An SU(N) antiferromagnet on a graph of eight sites and twelve bonds

Each site has one of N colours A, B, …, and Pᵢⱼ swaps two sites. Enclose the lowest eigenvalue E₀ of
  (a) H = P₁₂ + P₁₃ + 3P₂₄ + P₂₅ + P₂₆ + P₃₄ + 3P₃₅ + 3P₃₆ + P₅₇ + P₅₈ + P₆₇ + P₆₈, with N = 3
  (b) H = P₁₂ + P₁₃ + P₂₄ + P₂₅ + P₂₆ + P₃₄ + P₃₅ + P₃₆ + P₅₇ + P₅₈ + P₆₇ + P₆₈, with N = 4
  (c) H = 2P₁₂ + 4P₁₃ + 2P₂₄ + P₂₅ + P₂₆ + P₃₄ + 4P₃₅ + 4P₃₆ + 2P₅₇ + P₅₈ + P₆₇ + 2P₆₈, with N = 3

Bounds are rounded outwards (lower ones down, upper ones up). Percentages come from the rounded numbers as printed.

(a) Each swap is ±1, so E₀ ≥ −18. A group of sites is classified by Young diagrams of at most N rows, written by their row lengths. The sum of the swaps of a new site with the group equals the content of the new box, its column minus its row (Jucys and Murphy). Too few colours forbid the lowest contents. The swaps of two new sites with a group add up to their two contents minus their own swap, which must be 1 if their boxes share a row and −1 if they share a column. Split H into the left sides of
  P₁₂ + P₂₄ + P₂₅ + P₂₆ + P₁₃ + P₃₄ + P₃₅ + P₃₆ ≥ −4: adding 2 and 3 to {1, 4, 5, 6} gives at least 0 − 1 + 1 from (2, 1, 1), −2 − 1 − 1 from (2, 2), 0 − 2 − 1 from (3, 1), −1 + 0 − 1 from (4)
  P₃₅ + P₃₆ + P₅₇ + P₆₇ ≥ −2: adding 3 and 7 to {5, 6} gives at least 1 − 2 − 1 from (1, 1), −1 + 0 − 1 from (2)
  P₃₅ + P₃₆ + P₅₈ + P₆₈ ≥ −2: adding 3 and 8 to {5, 6} gives at least 1 − 2 − 1 from (1, 1), −1 + 0 − 1 from (2)
  2P₂₄ ≥ −2
The shared terms add up: 2 + 1 = 3 for P₂₄; 1 + 1 + 1 = 3 for P₃₅, P₃₆. So E₀ ≥ −10.

For an upper bound, take the antisymmetric states of colours ABC on sites 1, 2 and 4; ABC on sites 3, 5 and 6; BC on sites 7 and 8. A swap is −1 within a group, and between groups its mean is the chance that the two colours agree. So ⟨H⟩ = −1 + 1/3 + 3·(−1) + 1/3 + 1/3 + 1/3 + 3·(−1) + 3·(−1) + 1/3 + 1/3 + 1/3 + 1/3 = −22/3 ≤ −7.3333.

Hence −10 ≤ E₀ ≤ −7.3333, a gap of 20% of the trial energy's depth below the spectrum's mean (at 6). Numerically (uncertified) E₀ ≈ −8.2448, so the lower bound has 66% of the slack.

(b) Each swap is ±1, so E₀ ≥ −12. Split H into the left sides of
  P₁₂ + P₁₃ + P₂₄ + P₃₄ ≥ −4: adding 1 and 4 to {2, 3} gives at least −2 − 3 + 1 from (1, 1), −1 + 0 − 1 from (2)
  P₂₅ + P₃₅ + P₅₇ + P₅₈ + P₂₆ + P₃₆ + P₆₇ + P₆₈ ≥ −4: adding 5 and 6 to {2, 3, 7, 8} gives at least 1 + 2 − 1 from (1, 1, 1, 1), 0 − 3 − 1 from (2, 1, 1), −2 − 1 − 1 from (2, 2), −2 − 3 + 1 from (3, 1), −1 + 0 − 1 from (4)
So E₀ ≥ −8.

For an upper bound, take the antisymmetric states of colours ABCD on sites 1, 2, 3 and 4; ABCD on sites 5, 6, 7 and 8. So ⟨H⟩ = −1 − 1 − 1 + 1/4 + 1/4 − 1 + 1/4 + 1/4 − 1 − 1 − 1 − 1 = −7.

Hence −8 ≤ E₀ ≤ −7, a gap of 10% of the trial energy's depth below the spectrum's mean (at 3).

(c) Each swap is ±1, so E₀ ≥ −25. Split H into the left sides of
  (1/2)(P₁₂ + P₁₃ + P₂₄ + P₃₄) ≥ −1: adding 1 and 4 to {2, 3} gives at least 1 − 2 − 1 from (1, 1), −1 + 0 − 1 from (2)
  (1/2)(P₁₂ + P₁₃ + P₂₅ + P₃₅) ≥ −1: adding 1 and 5 to {2, 3} gives at least 1 − 2 − 1 from (1, 1), −1 + 0 − 1 from (2)
  (1/2)(P₁₂ + P₁₃ + P₂₆ + P₃₆) ≥ −1: adding 1 and 6 to {2, 3} gives at least 1 − 2 − 1 from (1, 1), −1 + 0 − 1 from (2)
  (1/2)(P₁₂ + P₂₄ + P₂₅ + P₂₆ + P₁₃ + P₃₄ + P₃₅ + P₃₆) ≥ −2: adding 2 and 3 to {1, 4, 5, 6} gives at least 0 − 1 + 1 from (2, 1, 1), −2 − 1 − 1 from (2, 2), 0 − 2 − 1 from (3, 1), −1 + 0 − 1 from (4)
  2(P₁₃ + P₃₅ + P₃₆) ≥ −4: site 3's box has content at least 1 − N = −2
  P₃₅ + P₅₇ + P₅₈ + P₃₆ + P₆₇ + P₆₈ ≥ −3: adding 5 and 6 to {3, 7, 8} gives at least 1 + 2 − 1 from (1, 1, 1), 0 − 2 − 1 from (2, 1), −1 + 0 − 1 from (3)
  P₂₄ + P₅₇ + P₆₈ ≥ −3
Here 1 + 1/2 + 1/2 = 2 for P₂₄; 1 + 1 = 2 for P₅₇, P₆₈; 1/2 + 1/2 + 1/2 + 1/2 = 2 for P₁₂; 1/2 + 1/2 + 1/2 + 1/2 + 2 = 4 for P₁₃; 1/2 + 1/2 = 1 for P₃₄, P₂₅, P₂₆; 1/2 + 1/2 + 2 + 1 = 4 for P₃₅, P₃₆. So E₀ ≥ −15.

For an upper bound, take the antisymmetric states of colours ABC on sites 1, 3 and 6; AC on sites 2 and 4; ABC on sites 5, 7 and 8. So ⟨H⟩ = 2·(1/3) + 4·(−1) + 2·(−1) + 1/3 + 1/3 + 1/3 + 4·(1/3) + 4·(−1) + 2·(−1) − 1 + 1/3 + 2·(1/3) = −9.

Hence −15 ≤ E₀ ≤ −9, a gap of 35% of the trial energy's depth below the spectrum's mean (at 25/3). Numerically E₀ ≈ −12.0600, so the upper bound has 51% of the slack.